Proving the ground-state spin of a triangle of two-orbital ions with nine electrons as the hopping varies

The cluster has six orbitals and nine electrons, with model parameters in eV:
- ions A, B and C: orbitals a and b at ε = 0, with b raised by 0.5; U = 3, J = 0.7
Each atom has Σ εᵢnᵢ + U Σ nᵢ↑nᵢ↓, plus Kanamori's (U − 5J/2)nᵢnⱼ − 2J Sᵢ·Sⱼ + J(c†ᵢ↑c†ᵢ↓cⱼ↓cⱼ↑ + h.c.) for each pair of its orbitals. The hopping −t Σσ (c†ᵢσ cⱼσ + h.c.) has t = 0.6 for A(a)–B(a), B(a)–C(a) and A(a)–C(a); t = 0.3 for A(b)–B(b), B(b)–C(b) and A(b)–C(b).

Let H(λ) be this Hamiltonian with every hopping multiplied by λ. E(S) is the finite model's lowest energy with nine electrons and total spin S. Which spin is lowest at each point of 0.6 ≤ λ ≤ 1.2?

Lower bounds are rounded down (after a tiny safety margin that can shift even round values), intervals where the spin is proved are rounded inwards, and those that contain a crossing outwards. Percentages come from the printed intervals.

Values on a grid prove nothing in between, but each E is a minimum of functions linear in λ, and so is concave. It therefore lies above the chord through any two lower bounds, between their points, and below the straight line ⟨H(λ)⟩ of any one trial state, whose slope is that state's hopping energy per unit λ. The lower bounds below come from verified Cholesky factorizations (the numbers of multiplets are 70 for S = 1/2 and 20 for S = 3/2; 0.05 s in all), and the lines from the lowest state at each point, rounded upwards.

λ | E(1/2) ≥ | line above E(1/2) | E(3/2) ≥ | line above E(3/2)
0.6 | 17.9327 | 18.0667 − 0.2231λ | 17.9999 | 18.0001
0.9 | 17.8493 | 18.1489 − 0.3327λ | 17.8647 | 18.8015 − 1.0408λ
0.93 | 17.8392 | 18.1591 − 0.3438λ | 17.8333 | 18.8092 − 1.0492λ
1.2 | 17.6468 | 18.7665 − 0.9329λ | 17.5420 | 18.8662 − 1.1034λ

The lines above E(1/2) from λ = 0.6 and 0.9 meet at λ ≈ 0.750, at a height of 17.8994. The rival chord, under E(3/2), is at 17.9323 there and clears both ends too, so S = 1/2 on that whole interval. Between λ = 0.6 and 0.9, the chord under E(3/2) minus the line 18.0667 − 0.2231λ above E(1/2) goes from 0.06706 to −0.00121, which gives S = 1/2 from 0.6 up to 0.894. Between λ = 0.93 and 0.9, the chord under E(1/2) minus the line 18.8092 − 1.0492λ above E(3/2) goes from 0.005756 to −0.01562, which gives S = 3/2 from 0.93 down to 0.92193. The points were chosen one at a time, each near the middle of a long stretch that was still open. Using every interval's chords and the lines from its two ends, they decide this much:

point added | proved | share of the range left open
0.6 and 1.2 | S = 1/2 on (0.6, 0.724); S = 3/2 on (1.034, 1.2) | 52%
0.9 | S = 1/2 on (0.6, 0.92); S = 3/2 on (0.943, 1.2) | 3.8%
0.93 | S = 1/2 on (0.6, 0.92136); S = 3/2 on (0.92193, 1.2) | 0.095%

The doublet and the quartet cross somewhere in 0.92136 ≤ λ ≤ 0.92193. At λ = 0.93 their lines' slopes are −0.3438 and −1.0492, so raising λ favours the quartet.